Casimir bounds for a Heisenberg magnet in a field on an open ladder of four rungs

Site i has spin sᵢ and spin vector Sᵢ (ħ = 1). Enclose the lowest eigenvalue E₀ of
  (a) H = 3S₁·S₂ + S₁·S₃ + S₂·S₄ + 3S₃·S₄ − S₃·S₅ − S₄·S₆ + 3S₅·S₆ + S₅·S₇ + S₆·S₈ + 3S₇·S₈ − 13Σᵢ Sᵢᶻ, with all spins 5/2
  (b) H = S₁·S₂ + 2S₁·S₃ + 2S₂·S₄ + S₃·S₄ + S₃·S₅ + S₄·S₆ + S₅·S₆ + 2S₅·S₇ + 2S₆·S₈ + S₇·S₈ − 7Σᵢ Sᵢᶻ, with all spins 3/2

(a) Giving each term its own lowest eigenvalue, E₀ ≥ −825/2. Larger blocks can do better, and the addition of angular momenta solves some of them.

Two groups of sites whose spins add up to p and q have, at total spin S, a scalar product of at least [S(S+1) − p(p+1) − q(q+1)]/2. When a block's field μ equals one of its allowed values of S, S(S+1)/2 − μS is least there. Allowing single bonds to take shares of the field, write H as the sum of the left sides in
  −S₃·S₅ ≥ −25/4
  −S₄·S₆ ≥ −25/4
  2[S₁·S₂ − 3(S₁ + S₂)ᶻ] ≥ 2[(12 − 2·(35/4))/2 − 9] = −47/2
  S₁·S₂ − 4(S₁ + S₂)ᶻ ≥ (20 − 2·(35/4))/2 − 16 = −59/4
  S₁·S₃ − 3(S₁ + S₃)ᶻ ≥ (12 − 2·(35/4))/2 − 9 = −47/4
  S₂·S₄ − 3(S₂ + S₄)ᶻ ≥ −47/4
  2[S₃·S₄ − 3(S₃ + S₄)ᶻ] ≥ −47/2
  S₃·S₄ − 4(S₃ + S₄)ᶻ ≥ −59/4
  3[S₅·S₆ − 3(S₅ + S₆)ᶻ] ≥ 3[(12 − 2·(35/4))/2 − 9] = −141/4
  S₅·S₇ − 4(S₅ + S₇)ᶻ ≥ −59/4
  S₆·S₈ − 4(S₆ + S₈)ᶻ ≥ −59/4
  3[S₇·S₈ − 3(S₇ + S₈)ᶻ] ≥ −141/4
The shared terms add up: 2 + 1 = 3 for S₁·S₂, S₃·S₄; −2·3 − 1·4 − 1·3 = −13 for S₁ᶻ, S₂ᶻ; −1·3 − 2·3 − 1·4 = −13 for S₃ᶻ, S₄ᶻ; −3·3 − 1·4 = −13 for S₅ᶻ, S₆ᶻ; −1·4 − 3·3 = −13 for S₇ᶻ, S₈ᶻ. So E₀ ≥ −425/2 = −212.5. Allowing stars (a site with some of its neighbours) gains nothing.

Allowing bipartite blocks (two groups with every bond between them), write H as the sum of the left sides in
  −S₃·S₅ ≥ −25/4
  −S₄·S₆ ≥ −25/4
  2[S₁·S₂ − 3(S₁ + S₂)ᶻ] ≥ −47/2
  2[S₃·S₄ − 3(S₃ + S₄)ᶻ] ≥ −47/2
  2[S₅·S₆ − 3(S₅ + S₆)ᶻ] ≥ −47/2
  2[S₇·S₈ − 3(S₇ + S₈)ᶻ] ≥ −47/2
  (S₁ + S₄)·(S₂ + S₃) − 7(S₁ + S₂ + S₃ + S₄)ᶻ ≥ (56 − 2·30)/2 − 49 = −51
  (S₅ + S₈)·(S₆ + S₇) − 7(S₅ + S₆ + S₇ + S₈)ᶻ ≥ −51
Here 2 + 1 = 3 for S₁·S₂, S₃·S₄, S₅·S₆, S₇·S₈; −2·3 − 1·7 = −13 for S₁ᶻ, S₂ᶻ, S₃ᶻ, S₄ᶻ, S₅ᶻ, S₆ᶻ, S₇ᶻ, S₈ᶻ. So E₀ ≥ −417/2 = −208.5.

For an upper bound, take coherent spins in a plane that contains the field, with sites 1 to 8 at 300°, 60°, 60°, 300°, 60°, 300°, 300°, 60° from the field. Each bond gives its coupling times sᵢsⱼ times a cosine, and each site its field term with sᵢ times a cosine. Leaving out any zeros, ⟨H⟩ = (75/4)·(−1/2) + (25/4)·(−1/2) + (25/4)·(−1/2) + (75/4)·(−1/2) − 25/4 − 25/4 + (75/4)·(−1/2) + (25/4)·(−1/2) + (25/4)·(−1/2) + (75/4)·(−1/2) − (65/2)·(1/2) − (65/2)·(1/2) − (65/2)·(1/2) − (65/2)·(1/2) − (65/2)·(1/2) − (65/2)·(1/2) − (65/2)·(1/2) − (65/2)·(1/2) = −385/2 = −192.5.

Hence −208.5 ≤ E₀ ≤ −192.5, a gap of 8.3% of the trial energy's depth below the spectrum's mean (at 0).

(b) Term by term, E₀ ≥ −273/2.

Allowing single bonds to take shares of the field, write H as the sum of the left sides in
  S₁·S₂ − 3(S₁ + S₂)ᶻ ≥ (12 − 2·(15/4))/2 − 9 = −27/4
  2[S₁·S₃ − 2(S₁ + S₃)ᶻ] ≥ 2[(6 − 2·(15/4))/2 − 4] = −19/2
  2[S₂·S₄ − 2(S₂ + S₄)ᶻ] ≥ −19/2
  S₃·S₄ − 2(S₃ + S₄)ᶻ ≥ (6 − 2·(15/4))/2 − 4 = −19/4
  S₃·S₅ − (S₃ + S₅)ᶻ ≥ (2 − 2·(15/4))/2 − 1 = −15/4
  S₄·S₆ − (S₄ + S₆)ᶻ ≥ −15/4
  S₅·S₆ − 2(S₅ + S₆)ᶻ ≥ −19/4
  2[S₅·S₇ − 2(S₅ + S₇)ᶻ] ≥ −19/2
  2[S₆·S₈ − 2(S₆ + S₈)ᶻ] ≥ −19/2
  S₇·S₈ − 3(S₇ + S₈)ᶻ ≥ −27/4
Here −1·3 − 2·2 = −7 for S₁ᶻ, S₂ᶻ; −2·2 − 1·2 − 1 = −7 for S₃ᶻ, S₄ᶻ; −1 − 1·2 − 2·2 = −7 for S₅ᶻ, S₆ᶻ; −2·2 − 1·3 = −7 for S₇ᶻ, S₈ᶻ. So E₀ ≥ −137/2 = −68.5. Allowing stars gains nothing.

Allowing bipartite blocks, write H as the sum of the left sides in
  S₁·S₂ − 3(S₁ + S₂)ᶻ ≥ −27/4
  2[S₁·S₃ − 2(S₁ + S₃)ᶻ] ≥ −19/2
  2[S₂·S₄ − 2(S₂ + S₄)ᶻ] ≥ −19/2
  2[S₅·S₇ − 2(S₅ + S₇)ᶻ] ≥ −19/2
  2[S₆·S₈ − 2(S₆ + S₈)ᶻ] ≥ −19/2
  S₇·S₈ − 3(S₇ + S₈)ᶻ ≥ −27/4
  (S₃ + S₆)·(S₄ + S₅) − 3(S₃ + S₄ + S₅ + S₆)ᶻ ≥ (12 − 2·12)/2 − 9 = −15
Here −1·3 − 2·2 = −7 for S₁ᶻ, S₂ᶻ; −2·2 − 1·3 = −7 for S₃ᶻ, S₄ᶻ, S₅ᶻ, S₇ᶻ, S₆ᶻ, S₈ᶻ. So E₀ ≥ −133/2 = −66.5.

For an upper bound, take the state with
  S₂ + S₃ (spin 3) and S₁ + S₄ (spin 3) coupled to spin 4 up, with scalar product −2 and ⟨S₁ᶻ⟩ = ⟨S₂ᶻ⟩ = ⟨S₃ᶻ⟩ = ⟨S₄ᶻ⟩ = 1
  S₅ + S₈ (spin 3) and S₆ + S₇ (spin 3) coupled to spin 4 up, with scalar product −2 and ⟨S₅ᶻ⟩ = ⟨S₆ᶻ⟩ = ⟨S₇ᶻ⟩ = ⟨S₈ᶻ⟩ = 1
In a group of sites at its largest spin p, Sᵢ acts as sᵢ/p times the group's spin, and an inner bond gives sᵢsⱼ. The moments follow from a rule: if spins p and q are coupled to total spin S with Sᶻ = S, the first has the mean z component [S(S+1) + p(p+1) − q(q+1)]/(2S + 2). A bond between separate factors of the state gives ⟨Sᵢᶻ⟩⟨Sⱼᶻ⟩. This gives ⟨H⟩ = −1/2 + 2·(−1/2) + 2·(−1/2) − 1/2 + 1 + 1 − 1/2 + 2·(−1/2) + 2·(−1/2) − 1/2 − 7·8 = −60.

Hence −66.5 ≤ E₀ ≤ −60, a gap of 11% of the trial energy's depth below the spectrum's mean (at 0).